A separable force with a repulsive part

(a) An s wave u(r), with u(0) = 0, has the energy ∫u′² − g(∫Au)² + h(∫Bu)², where A = e^(−r/2), B = e^(−4r), g = 4 and h = 100. Enclose its lowest energy E₀.
(b) As in (a), with g = 60.

Bounds are rounded outwards (lower ones down, upper ones up), and the test's values are rounded towards 1. Gaps and percentages come from the rounded numbers as printed.

(a) Dropping both positive terms, E₀ ≥ −g∫A² = −4(1) = −4. To keep the kinetic energy, let [·, ·] be the form of the inverse of κ² − d²/dr², so that [e^(−ar), e^(−br)] = 1/((a + b)(a + κ)(b + κ)). By Cauchy–Schwarz, E₀ ≥ −κ² exactly when g([A, A] − [A, B]²/(1/h + [B, B])) ≤ 1.

Without the repulsion, κ = 5/3 passes, as g[A, A] = 4(36/169) = 144/169 ≤ 1. So E₀ ≥ −25/9.

At κ = 7/5, [A, A] = 100/361, [A, B] = 100/4617 and [B, B] = 25/5832. The test gives 4(100/361 − (100/4617)²/(2083/145800)) ≤ 0.977, so E₀ ≥ −49/25.

At κ = 4/3, [A, A] = 36/121, [A, B] = 1/44 and [B, B] = 9/2048. The test gives 4(36/121 − (1/44)²/(737/51200)) ≥ 1.046, so E₀ < −16/9.

So −1.960 ≤ E₀ ≤ −1.777, a gap of 9.7% of the binding energy. Numerically (uncertified) E₀ ≈ −1.8960. On the same scale the lower bounds −4.000, −2.778 and −1.960 miss it by 111%, 47% and 3.4%, and the upper by 6.3%.

(b) Dropping both positive terms, E₀ ≥ −g∫A² = −60(1) = −60.

Without the repulsion, κ = 8 passes, as g[A, A] = 60(4/289) = 240/289 ≤ 1. So E₀ ≥ −64.

At κ = 15/2, [A, A] = 1/64, [A, B] = 1/414 and [B, B] = 1/1058. The test gives 60(1/64 − (1/414)²/(579/52900)) ≤ 0.906, so E₀ ≥ −225/4.

At κ = 7, [A, A] = 4/225, [A, B] = 4/1485 and [B, B] = 1/968. The test gives 60(4/225 − (4/1485)²/(267/24200)) ≥ 1.027, so E₀ < −49.

So −56.3 ≤ E₀ ≤ −49.0, a gap of 14% of the binding energy. Numerically (uncertified) E₀ ≈ −50.46. On the same scale the lower bounds −60.0, −64.0 and −56.3 miss it by 19%, 27% and 12%, and the upper by 2.9%.